The 5fσ level of BeLi⁶⁺ at R = 3 bohr

An electron in ℝ³ has H = −½Δ − 4/r_A − 3/r_B in atomic units, with A and B fixed 3 apart. In ξ = (r_A+r_B)/3 and η = (r_B−r_A)/3, 5fσ has axial angular momentum m = 0, one node in ξ and 3 nodes in η. We enclose the 5fσ eigenvalue E.

Bounds are rounded outwards (lower ones down, upper ones up). Gaps and percentages come from the printed numbers, unless stated otherwise.

At R = 0 the level is the 5f state of charge 7, at −49/50. 2sσ, 3pσ, 4dσ and 5fσ never cross, so at large R they end at −2 (n = 2 on A), −9/8 (n = 2 on B), −8/9 (n = 3 on A) and −1/2 (n = 3 on B) (in a tie B's state is lower, as it feels the larger neighbour), 5fσ with parabolic numbers n₁ = 1, n₂ = 1.

With E = −(2/9)p², 2r_Ar_B(H−E) splits into
X = −∂(ξ²−1)∂ + p²(ξ²−1) − 21ξ on ξ > 1 and Y = −∂(1−η²)∂ + p²(1−η²) − 3η on |η| < 1.
Let α be X's second eigenvalue, and β Y's fourth. Both grow with p, and they cancel at the p of 5fσ. So any p and λ with α ≥ λ ≥ −β prove E ≥ −(2/9)p², and the reverse inequalities prove the reverse.

For a lower bound take p = 2.4 and λ = −14.98, and put ν = 21/2p = 35/8 and x = 4.8(ξ−1). Expand in Laguerre functions, f = e^(−x/2) Σ cₖLₖ(x). X is the diagonal 9.6(k+1/2) − ν(ν−1) − 21, plus D†D with D = x d/dx + x/2 − 27/8. D†D is a sum of squares that link neighbouring k. Dropping the squares that reach k ≥ 4 can only lower X + 14.98. It leaves a diagonal tail ≥ 22.4 and this form, exact in the proof and rounded here:
−15.99c₀² − 6.386c₁² + 3.214c₂² + 12.81c₃² + (3.375c₀ + c₁)² + (2.375c₁ + 2c₂)² + (1.375c₂ + 3c₃)².
Gaussian elimination, here and below on the exact form, gives the pivots −4.60 (c₀), 2.73 (c₁), 0.852 (c₂), 1.85 (c₃). Each negative one counts an eigenvalue under λ, and with one negative pivot, α ≥ −14.98.

On series Σ (2l+1)uₗPₗ(η) of Legendre polynomials, Y − 14.98 has the form Σ [(2l+1)(l²+l−17.98)uₗ² + 3(l+1)(uₗ−uₗ₊₁)² + 5.76(l+1)(l+2)(uₗ−uₗ₊₂)²/(2l+3)]. Dropping the squares that reach l ≥ 7 leaves a tail ≥ 38.02 and this symmetric 7×7 band matrix:
l | diagonal | to l+1 | to l+2 | pivot
0 | −11.14 | −3 | −3.84 | −11.1
1 | −32.03 | −6 | −6.912 | −31.2
2 | −31.19 | −9 | −9.874 | −29.1
3 | −1.148 | −12 | −12.8 | 2.53
4 | 70.76 | −15 | −15.71 | 39.8
5 | 178.0 | −18 | – | 16.2
6 | 346.0 | – | – | 228
With 3 negative pivots, β ≥ 14.98 and E ≥ −(2/9)(2.4)² ≥ −1.280.

For an upper bound keep every square, but set the coefficients with k ≥ 4 or l ≥ 7 to zero, which can only raise α and β. At p = 2.39, λ = −15 and ν = 1050/239, X + 15 gives
−16.13c₀² − 6.568c₁² + 2.992c₂² + 12.55c₃² + (3.393c₀ + c₁)² + (2.393c₁ + 2c₂)² + (1.393c₂ + 3c₃)² + (0.3933c₃)²,
with pivots −4.61 (c₀), 2.66 (c₁), 0.307 (c₂), −35.2 (c₃), so α < −15. Y − 15 gives Σ [(2l+1)(l²+l−18)uₗ² + 3(l+1)(uₗ−uₗ₊₁)² + 5.7121(l+1)(l+2)(uₗ−uₗ₊₂)²/(2l+3)]:
l | diagonal | to l+1 | to l+2 | pivot
0 | −11.19 | −3 | −3.808 | −11.2
1 | −32.15 | −6 | −6.855 | −31.3
2 | −31.40 | −9 | −9.792 | −29.3
3 | −1.452 | −12 | −12.69 | 2.18
4 | 70.37 | −15 | −15.58 | 33.5
5 | 196.1 | −18 | – | −21.5
6 | 387.9 | – | – | 498
With 4 negative pivots, β < 15 and E < −1.269.

Keeping N Laguerre and L Legendre terms, and tuning p, gives these bounds on E. The spreads are the distances between the two bounds on α, and on β, at the true p.
N | L | α spread | β spread | lower | upper | gap/(−E) | time
0 | 0 | – | – | −2.32 | none | – | 5 ms
3 | 5 | 0.3 | 2 | −1.42 | −1.25 | 13% | 8 ms
4 | 7 | 0.0009 | 0.02 | −1.2783 | −1.2770 | 0.10% | 8 ms
4 | 9 | 0.0009 | 2×10⁻⁵ | −1.277123 | −1.277053 | 0.0055% | 8 ms
5 | 9 | 4×10⁻⁶ | 2×10⁻⁵ | −1.2770828 | −1.2770809 | 0.00015% | 9 ms
6 | 11 | 7×10⁻⁸ | 8×10⁻⁹ | −1.2770810651 | −1.2770810590 | 4.8×10⁻⁷% | 9 ms
The first row, with no squares, solves 6p + 10.5/p − 110.25/p² = 12. With long cuts but one whole group of squares omitted, the bound is −1.64 without D†D (28% too low), −1.57 without p²(1−η²) (23% too low) and −1.53 without 3(1−η) (20% too low).

Uncertified, the eigenfunctions of X and Y for 5fσ have ⟨ξ⟩ = 1.717, ⟨ξ²⟩ = 3.477, ⟨η⟩ = −0.061 and ⟨η²⟩ = 0.477. So ⟨1/r_A⟩ = (2/3)(1.717 − 0.061)/(3.477 − 0.477) = 0.368, ⟨1/r_B⟩ = (2/3)(1.717 + 0.061)/(3.477 − 0.477) = 0.395. Their unrounded values give ⟨−½Δ⟩ = 1.38 and, by the virial theorem, dE/dR = −0.034.

Stretching BeLi⁶⁺ in 5fσ, cuts that reach a gap of 0.01% before rounding give:
R | p | N | L | E
1.5 | 1.1 | 5 | 7 | [−1.0725, −1.0724]
3 | 2.4 | 4 | 8 | [−1.2772, −1.2770]
5 | 3.9 | 4 | 9 | [−1.2208, −1.2206]
8 | 5.7 | 4 | 10 | [−1.0124, −1.0122]
12 | 7.7 | 4 | 12 | [−0.83332, −0.83327]
25 | 14 | 4 | 16 | [−0.65946, −0.65941]
At R = 3 the level is below both its limits, so neither −49/50 nor −1/2 bounds it from below.